Lowest level of a quantum-well structure with 150 meV barriers

In this cross-section the outer rectangles reach to infinity. The inner columns are 4, 6 and 5 nm wide, and the inner rows, from the top, 6 and 8 nm high.

  1    2    3    4    5
  6    7   [8]   9   10
 11  [12] [13] [14]  15
 16  [17]  18  [19]  20

Brackets mark the well material, with V = 0 and effective mass m = 0.067. Elsewhere V = 150 meV and m = 0.084. Bound the lowest level E of −∇·c∇ + V in the plane, where c = (38.1/m) meV·nm², and its binding energy below the continuum of the quantum wells. Then bound the probabilities of some well-occupied rectangles.

Bounds, including those on the binding energy and probabilities, are rounded outwards (lower ones down, upper ones up). Gaps, binding energies and the probabilities' ranges come from the printed bounds.

In meV and nm, c = 568.7 in the well and 453.6 outside. Motion along any one column or row costs at least that line's one-dimensional lowest level ε.

line | well widths | ε ≥
column 1, 6, 11, 16 | no well | 150
column 2, 7, 12, 17 | unbounded | 0
column 3, 8, 13, 18 | 14 nm | 16.5
column 4, 9, 14, 19 | unbounded | 0
column 5, 10, 15, 20 | no well | 150
row 1, 2, 3, 4, 5 | no well | 150
row 6, 7, 8, 9, 10 | 6 nm | 50.7
row 11, 12, 13, 14, 15 | 15 nm | 14.9
row 16, 17, 18, 19, 20 | 4 nm and 5 nm | 60.8

The outermost lines put the continuum's edge between 60.8110 and 60.8111. With ε as the potential along the other axis, and the smaller c throughout, the adiabatic bound is E ≥ 22.1 by columns and 34.2 by rows. Hard walls around a 15×8 nm rectangle give E ≤ 568.7×289π²/14400 ≤ 112.7, too high to show binding.

Hersch's method gives each shared border its own number p, and adds p∫ψ² over that border to the energy on one side and −p∫ψ² on the other, which changes nothing in total. Each rectangle then separates into intervals with these Robin coefficients at their ends (c∂ψ/∂n + pψ = 0), and E is at least the lowest rectangle's level. The table gives each interval's two coefficients and its ground state, with rounded constants and coordinates measured within the rectangle, and adds up the exact levels, each rounded down.

rectangle | x ends: ground state | y ends: ground state | level ≥
1 | (open, −174): exp(0.384x) | (−142, open): exp(−0.313y) | 150 − 66.8 − 44.5 = 38.7
2 | (174, −164): sinh(0.360x + 1.7) | (−154, open): exp(−0.340y) | 150 − 58.9 − 52.3 = 38.8
3 | (164, 166): cos(0.296x − 0.88) | (−262, open): exp(−0.578y) | 150 + 39.7 − 151.4 = 38.3
4 | (−166, 164): cosh(0.366(5−x) + 2.5) | (−152, open): exp(−0.335y) | 150 − 60.8 − 51.0 = 38.2
5 | (−164, open): exp(−0.362x) | (−154, open): exp(−0.340y) | 150 − 59.3 − 52.3 = 38.4
6 | (open, −172): exp(0.379x) | (−144, 142): cosh(0.318(6−y) + 2.5) | 150 − 65.3 − 45.8 = 38.9
7 | (172, −176): cosh(0.388x + 2.2) | (−140, 154): sinh(0.308(6−y) + 1.5) | 150 − 68.5 − 43.1 = 38.4
8 | (176, 162): cos(0.275x − 0.84) | (−82, 262): sinh(0.0919(6−y) + 0.20) | 42.9 − 4.9 = 38.0
9 | (−162, 154): cosh(0.358(5−x) + 1.8) | (−156, 152): cosh(0.344(6−y) + 2.2) | 150 − 58.1 − 53.7 = 38.2
10 | (−154, open): exp(−0.340x) | (−164, 154): cosh(0.362(6−y) + 1.7) | 150 − 52.3 − 59.4 = 38.3
11 | (open, −242): exp(0.534x) | (66, 144): sin(0.203(8−y) + 0.57) | 150 − 129.2 + 18.6 = 39.4
12 | (242, −60): sin(0.156x + 0.35) | (116, 140): cos(0.207y − 0.78) | 13.8 + 24.2 = 38.0
13 | (60, 38): cos(0.162x − 0.58) | (172, 82): sin(0.201y + 0.59) | 14.8 + 22.9 = 37.7
14 | (−38, 242): sin(0.163(5−x) + 0.37) | (90, 156): cos(0.201y − 0.67) | 15.1 + 22.9 = 38.0
15 | (−242, open): exp(−0.534x) | (48, 164): sin(0.196(8−y) + 0.50) | 150 − 129.2 + 17.4 = 38.2
16 | (open, −214): exp(0.472x) | (open, −66): exp(0.146y) | 150 − 101.0 − 9.7 = 39.3
17 | (214, 94): cos(0.329x − 0.85) | (open, −116): exp(0.204y) | 61.6 − 23.7 = 37.9
18 | (−94, −120): cosh(0.322x − 0.77) | (open, −172): exp(0.379y) | 150 − 47.0 − 65.3 = 37.7
19 | (120, 220): cos(0.303x − 0.61) | (open, −90): exp(0.158y) | 52.1 − 14.3 = 37.8
20 | (−220, open): exp(−0.485x) | (open, −48): exp(0.106y) | 150 − 106.8 − 5.1 = 38.1

Hence E ≥ 37.7, set by rectangles 13 and 18. Subdividing tightens this. Each row below uses the optimal p on its grid for the lower bound, and Rayleigh–Ritz with piecewise biquadratic functions for the upper one. Those end in exponential tails.

parts per inner side | per open side | numbers p | lower | upper | gap/binding | time
1 | 1 | 31 | 37.99 | 40.11 | 9.7% | 5 ms
2 | 2 | 142 | 38.59 | 39.09 | 2.3% | 20 ms
4 | 4 | 604 | 38.84 | 38.96 | 0.55% | 40 ms
8 | 8 | 2488 | 38.919 | 38.949 | 0.14% | 0.3 s
16 | 17 | 10676 | 38.9400 | 38.9474 | 0.034% | 1.4 s

It binds by 21.8636 to 21.8711 meV (the table divides by the first), where the adiabatic bound allows 26.7 and the certificate 23.2.

Add a potential ±v where the ground state has probability P. As a trial state it gives E(±v) ≤ E ± vP, so with E ≤ 38.9474, Hersch's lower bounds on E(+v) and E(−v) confine P.

place | v | E(+v) ≥ | E(−v) ≥ | proved range of P | best trial state
13 | 2 | 39.7699 | 38.0545 | 41.1% to 44.7% | 42.9%
14 | 2 | 39.2901 | 38.5340 | 17.1% to 20.7% | 18.9%
12 | 5 | 39.5061 | 38.2775 | 11.1% to 13.4% | 12.3%
8 | 5 | 39.4109 | 38.3762 | 9.2% to 11.5% | 10.3%
the barrier | 5 | 39.3616 | 38.4612 | 8.2% to 9.8% | 9.0%